Frustrating spins 1 on a 9-site fragment of the face-centred cubic lattice

All 9 sites have spin s = 1. H = Σ J Sᵢ·Sⱼ over 18 bonds:
J = 1 on 1–5, 1–6, 2–6, 2–7, 3–5, 3–6, 4–6, 4–7, 5–9, 6–8, 6–9, 7–8
J = x on 1–2, 1–3, 2–4, 3–4, 5–6, 6–7
As x rises from 0, bound the first point x* at which the ground state's total spin changes.

Bounds are rounded outwards (lower ones down, upper ones up), and the intercepts and slopes of the states' lines are rounded up. Percentages come from the printed bounds.

Write H = A + xB. For x ≤ 0, Lieb–Mattis applies to the sublattices {1,2,3,4,8,9} and {5,6,7}, of spins 6×1 = 6 and 3×1 = 3, so S = 3. Let E be the lowest energy with S = 3, and F that of the other 9 sectors. Certified diagonalization (0.5 s) gives, at x = 0:
S | multiplets | energy ≥ | slope ⟨B⟩ ≤
0 | 232 | −11.046 | 1.548
1 | 603 | −12.271 | 2.571
2 | 750 | −13.515 | 3.928
3 | 672 | −14.760 | 5.593
4 | 468 | −12.218 | 5.519
5 | 258 | −9.250 | 4.992
6 | 111 | −5.580 | 4.663
The 3 sectors left out have energy ≥ −1.457.

Split B into solvable pieces, with S(…) summing spins:
  S(1,4)·S(2,3) ≥ −2×(2 + 1) = −6
  S₆·S(5,7) ≥ −1×(2 + 1) = −3
So B ≥ −6 − 3 = −9. By Weyl, F ≥ −13.515 − 9x while E's state at x = 0 gives E ≤ −14.759 + 5.593x, so x* ≥ 1.244/14.593 ≥ 0.0852.

E and F are concave, so they lie above their chords and below their states' lines ⟨A⟩ + x⟨B⟩. The spin holds while one of E's lines is under F's chords, and has changed once one of F's lines is under E's chords. A coarse scan first finds the spin changed at x = 1, so start there.
x = 1: E ≥ −10.318 with line −8.806 − 1.511x, and F ≥ −12.205 (S = 1) with line −9.712 − 2.492x.
  −14.759 + 5.593x minus F's chord is −1.244 at 0 and 3.039 at 1, so x* ≥ 1×1.244/4.283 ≥ 0.29.
  −9.712 − 2.492x minus E's chord is 5.048 at 0 and −1.886 at 1, so x* ≤ 1×5.048/6.934 ≤ 0.73.
x = 0.5: E ≥ −12.065 with line −14.599 + 5.07x, and F ≥ −11.902 (S = 2) with line −12.64 + 1.478x.
  [0, 0.5] is safe: at worst, at 0.5, −12.064 < −11.902.
  −14.599 + 5.07x minus F's chord is −0.162 at 0.5 and 2.676 at 1, so x* ≥ 0.5 + 0.5×0.162/2.838 ≥ 0.528.
  −12.64 + 1.478x minus E's chord is 0.164 at 0.5 and −0.844 at 1, so x* ≤ 0.5 + 0.5×0.164/1.008 ≤ 0.582.
x = 0.6: E ≥ −11.57 with line −14.464 + 4.827x, and F ≥ −11.759 (S = 2) with line −12.583 + 1.376x.
  −14.599 + 5.07x minus F's chord is −0.162 at 0.5 and 0.202 at 0.6, so x* ≥ 0.5 + 0.1×0.162/0.364 ≥ 0.5445.
  −12.64 + 1.478x minus E's chord is 0.164 at 0.5 and −0.1832 at 0.6, so x* ≤ 0.5 + 0.1×0.164/0.3472 ≤ 0.5473.
x = 0.546: E ≥ −11.8339 with line −14.5468 + 4.9689x, and F ≥ −11.8345 (S = 2) with line −12.6179 + 1.4351x.
  −14.5468 + 4.9689x minus F's chord is −0.16035 at 0.5 and 0.0007194 at 0.546, so x* ≥ 0.5 + 0.046×0.16035/0.1610694 ≥ 0.5457.
  −12.6179 + 1.4351x minus E's chord is 0.16465 at 0.5 and −0.0004354 at 0.546, so x* ≤ 0.5 + 0.046×0.16465/0.1650854 ≤ 0.5459.

So 0.5457 ≤ x* ≤ 0.5459. The width is 0.037% of the lower end, and Weyl's bound reached 16% of that end. To first order in x, S = 2 would cross at (−13.515 + 14.76)/(5.593 − 3.928) ≈ 0.748. Classical spins start to cant near 0.500. Further diagonalization finds a ground state with S = 2 at x = 0.547; S = 1 at x = 1; S = 0 at x = 1.5 and 2; S = 1 at x = 3, 5 and 10.